Bounds from the relative motion of a pair: 5 bosons in a 2D trap at coupling 1.2

In the 2D continuum and in oscillator units, 5 bosons have H = Σ (pᵢ² + rᵢ²)/2 + Σ 1.2/rᵢⱼ, with ten pairs. Bound the lowest energy E.

Final and intermediate bounds are rounded outwards (lower ones down, upper ones up), with their coefficients rounded in the safe direction. Gaps come from the printed bounds.

1. Hall and Post's identity. Σ pᵢ² = ((Σ pᵢ)² + Σ (pᵢ − pⱼ)²)/5, and the same holds for positions. So H is the centre of mass, at 1, plus 2/5 of a sum over pairs of h = −∇² + r²/4 + 3/r.

2. The pair. If φu > 0 and Q = r(h − ε)(φu)/φ ≥ 0, then h ≥ ε at that angular momentum, by Barta's inequality. The polynomial u is the series solution of Q = 0, cut off and rounded down.
ε = 3.07, φ = exp(−0.165r²): Q = −ru″ − (1 − 0.66r²)u′ + (3 − 2.41r + 0.1411r³)u.
Then u = 1 + 3r gives Q ≥ 6.59r − 5.25r² + 0.141r³ + 0.423r⁴ ≥ r(r − 1.926)²(1.7703 + 0.423r), term by term.
ε = 3.293, φ = exp(−0.24r²): Q = −ru″ − (1 − 0.96r²)u′ + (3 − 2.333r + 0.0196r³)u.
Then u = 1 + 3r + 1.66r² gives Q ≥ 0.027r + 0.861r² − 0.6660r³ + 0.0588r⁴ + 0.03253r⁵ ≥ r²(r − 2.1)²(0.195 + 0.03253r), term by term.
The first polynomial gives E ≥ 1 + 4·3.07 = 13.28, and the last E ≥ 1 + 4·3.293 = 14.172.

3. A trial state. With all 5 in exp(−r²/2), the relative motion has the oscillator energy 4, half of it kinetic, and Σ⟨1/rᵢⱼ⟩ = 10·√(π/2) ≤ 12.534.

4. The upper bound. Stretching only the relative coordinates by t gives ⟨H⟩ ≤ 1 + 2/t² + 2t² + 15.041/t. At t = 1.64, E ≤ 16.295.

Result: 14.172 ≤ E ≤ 16.295. Relative to the trial energy's rise above the free level, 16.295 − 5 = 11.295, the gaps are 26.7% (first polynomial) and 18.8% (last polynomial). The pair's numerical solution, which guided each ε, would raise 14.172 to 14.273 (uncertified).

Second case. 5 bosons have H = Σ (pᵢ² + rᵢ²)/2 + Σ 2/rᵢⱼ, with ten pairs.

1. Hall and Post's identity. Σ pᵢ² = ((Σ pᵢ)² + Σ (pᵢ − pⱼ)²)/5, and the same holds for positions. So H is the centre of mass, at 1, plus 2/5 of a sum over pairs of h = −∇² + r²/4 + 5/r.

2. The pair.
ε = 3.9, φ = exp(−0.115r²): Q = −ru″ − (1 − 0.46r²)u′ + (5 − 3.44r + 0.1971r³)u.
Then u = 1 + 5r gives Q ≥ 21.5r − 14.9r² + 0.197r³ + 0.985r⁴ ≥ r(r − 2.180)²(4.4916 + 0.985r), term by term.
ε = 4.21, φ = exp(−0.205r²): Q = −ru″ − (1 − 0.82r²)u′ + (5 − 3.39r + 0.0819r³)u.
Then u = 1 + 5r + 5.4r² gives Q ≥ 0.01r + 14.1r² − 9.37r³ + 0.409r⁴ + 0.442r⁵ ≥ r²(r − 2.37)²(2.504 + 0.442r), term by term.
ε = 4.322, φ = exp(−0.245r²): Q = −ru″ − (1 − 0.98r²)u′ + (5 − 3.342r + 0.0099r³)u.
Then u = 1 + 5r + 5.41r² + 1.69r³ gives Q ≥ 0.018r + 0.03r² + 0.9832r³ − 0.6299r⁴ + 0.05355r⁵ + 0.01673r⁶ ≥ r³(r − 2.633)²(0.14165 + 0.01673r), term by term.
The first polynomial gives E ≥ 1 + 4·3.9 = 16.6, and the last E ≥ 1 + 4·4.322 = 18.288.

3. A trial state. As in the last case.

4. The upper bound. Stretching only the relative coordinates by t gives ⟨H⟩ ≤ 1 + 2/t² + 2t² + 25.068/t. At t = 1.9, E ≤ 21.968.

Result: 18.288 ≤ E ≤ 21.968. Relative to the trial energy's rise above the free level, 21.968 − 5 = 16.968, the gaps are 31.6% (first polynomial) and 21.7% (last polynomial). The pair's numerical solution would raise 18.288 to 18.328 (uncertified).

Third case. 5 bosons have H = Σ (pᵢ² + rᵢ²)/2 + Σ 2.8/rᵢⱼ, with ten pairs.

1. Hall and Post's identity. Σ pᵢ² = ((Σ pᵢ)² + Σ (pᵢ − pⱼ)²)/5, and the same holds for positions. So H is the centre of mass, at 1, plus 2/5 of a sum over pairs of h = −∇² + r²/4 + 7/r.

2. The pair.
ε = 4.8, φ = exp(−0.14r²): Q = −ru″ − (1 − 0.56r²)u′ + (7 − 4.24r + 0.1716r³)u.
Then u = 1 + 7r gives Q ≥ 44.76r − 25.76r² + 0.1716r³ + 1.201r⁴ ≥ r(r − 2.627)²(6.4816 + 1.201r), term by term.
ε = 4.99, φ = exp(−0.18r²): Q = −ru″ − (1 − 0.72r²)u′ + (7 − 4.27r + 0.1204r³)u.
Then u = 1 + 7r + 11r² gives Q ≥ 0.73r + 52.1r² − 31.1r³ + 0.842r⁴ + 1.32r⁵ ≥ r²(r − 2.6)²(7.70 + 1.32r), term by term.
ε = 5.14, φ = exp(−0.225r²): Q = −ru″ − (1 − 0.9r²)u′ + (7 − 4.24r + 0.0475r³)u.
Then u = 1 + 7r + 11r² + 5.9r³ gives Q ≥ 0.76r + 0.52r² + 14.5r³ − 8.76r⁴ + 0.522r⁵ + 0.280r⁶ ≥ r³(r − 2.67)²(2.017 + 0.280r), term by term.
ε = 5.189, φ = exp(−0.245r²): Q = −ru″ − (1 − 0.98r²)u′ + (7 − 4.209r + 0.0099r³)u.
Then u = 1 + 7r + 11.19r² + 6.191r³ + 1.136r⁴ gives Q ≥ 0.031r + 0.008r² + 0.00459r³ + 0.16492r⁴ − 0.21753r⁵ + 0.061290r⁶ + 0.011246r⁷ ≥ r⁴(r − 1.31)²(0.09075 + 0.011246r), term by term.
The first polynomial gives E ≥ 1 + 4·4.8 = 20.2, and the last E ≥ 1 + 4·5.189 ≥ 21.75.

3. A trial state. As in the last case.

4. The upper bound. Stretching only the relative coordinates by t gives ⟨H⟩ ≤ 1 + 2/t² + 2t² + 35.096/t. At t = 2.1, E ≤ 26.99.

Result: 21.75 ≤ E ≤ 26.99. Relative to the trial energy's rise above the free level, 26.99 − 5 = 21.99, the gaps are 30.9% (first polynomial) and 23.8% (last polynomial). The pair's numerical solution would raise 21.75 to 21.85 (uncertified).